10 + 4 unequal charges on the sphere S³ with the long-range repulsion −r

14 classical particles lie on the unit sphere in ℝ⁴: 10 of kind A with charge q = 1 and 4 of kind B with charge q = 3. A pair at chord distance r has the energy qq′ times −r. Enclose the lowest total energy E₀.

Bounds are rounded outwards (lower ones down, upper ones up). Unless stated otherwise, gaps come from the printed bounds.

With t = x·y = 1 − r²/2, two unit charges have f(t) = −(2 − 2t)^(1/2). The zonal polynomials of S³ are P₁ = t, P₂ = (4t² − 1)/3, P₃ = 2t³ − t, P₄ = (16t⁴ − 12t² + 1)/5, … By the addition theorem, Σ_ij z_i z_j P_k(t_ij) ≥ 0 for any weights z.

First take z = q. Then any h = Σ c_k P_k ≤ f with c₁, c₂, … ≥ 0 gives E₀ ≥ [484c₀ − 46h(1)]/2, as Σq = 22 and Σq² = 46. That is the Delsarte–Yudin problem for M = 242/23 ≈ 10.522 equal particles. If their low multipoles vanished, a particle's partners would have Σ t^j = M⟨t^j⟩ − 1, with the uniform average ⟨t^j⟩, that is −1, 1.6304, −1, 0.3152, … The best h of degree m touches f at the nodes t of their Gauss or Radau rule, with weights w, and proves 23 Σ w f. The table uses the unrounded t and w.
m | t (w) | f(t) | lower bound
1 | −0.105 (9.52) | −1.487 | −325.58
2 | −1 (1.59), 0.074 (7.93) | −2.000, −1.361 | −321.37
3 | −0.705 (2.93), 0.162 (6.59) | −1.847, −1.295 | −320.752

A single h touches f at the same t for all pairs, whatever their charges. Instead give pairs of the kinds a and b their own h_ab = c_ab + Σ G_k[a, b] P_k ≤ f. If the matrices G_k are positive semidefinite, each multipole term T_k = ½ Σ_ij q_i q_j G_k[a_i, a_j] P_k(t_ij) is nonnegative, and E is a constant plus Σ_pairs qq′(f − h_ab) + Σ T_k. A certificate of degree 3, checked in interval arithmetic, is
h_AA = −1.36628 + 0.7586 P₁ + 0.1617 P₂ + 0.0521 P₃
h_AB = −1.3715 + 0.7344 P₁ + 0.1288 P₂ + 0.0242 P₃
h_BB = −1.38044 + 0.711 P₁ + 0.1026 P₂ + 0.0113 P₃
The G_k pass an exact positivity test, with determinants 2.1×10⁻⁵, 9.8×10⁻⁷, 3.1×10⁻⁶. The constant is qq′c_ab for each pair, less ½q² Σ_k G_k[a, a] for each particle:
E₀ ≥ 45 × (−1.36628) + 120 × (−1.3715) + 54 × (−1.38044) − 5 × 0.9724 − 18 × 0.8249 = −320.31656.

Semidefinite programs give the best certificates. The middle columns are the dual optimum's nearest shell with at least 0.05 partners, as t (partners), and are uncertified.
degree | A around A | A around B | B around B | lower bound | seconds
1 | 0.012 (9) | −0.097 (10) | −0.219 (3) | −325.36 | 0.04
2 | 0.264 (7.92) | 0.077 (7.68) | −0.134 (3) | −321.108 | 0.07
3 | 0.5 (4.58) | 0.114 (8.04) | −0.126 (2.52) | −320.310 | 0.09
4 | 0.497 (4.77) | 0.149 (6.76) | −0.113 (2.81) | −320.2376 | 0.1
7 | 0.486 (5.23) | 0.167 (5.74) | −0.088 (3) | −320.2124 | 0.1
14 | 0.486 (5.23) | 0.167 (5.74) | −0.088 (3) | −320.2124 | 0.3

The best of 800 numerical descents has its nearest pairs in these ranges (up to four in a row).
pairs | t (partners) | energy of all such pairs
A around A | 0.55 (2.4), 0.48 (2.4), −0.05 (0.6), −0.27 to −0.28 (3.6) | −56.695378
A around B | 0.21 (3), 0.08 (3), −0.67 (3), −0.97 (1) | −183.875726
B around B | −0.09 (3) | −79.615391
So −320.2124 ≤ E₀ ≤ −320.1864. Relative to the correlation energy (the 22.76 saved over random positions), the gap is 2.5% with a single h of degree 3, and with matrices 23% at degree 1, 4.0% at 2, 0.54% at 3, 0.22% at 4, 0.11% at 7 and 0.11% at 14.

From unrounded values, the last gap comes from f − h on AB pairs (28%), T₃ (27%), T₄ (27%), f − h on AA pairs (9%) and other terms, each no larger (9% in all). In the degree-14 certificate, the top eigenvectors of G₁, G₂, …, times the charges, weight a B 2.89, 2.27, 1.06, −0.4 times as much as an A, against the charge ratio 3.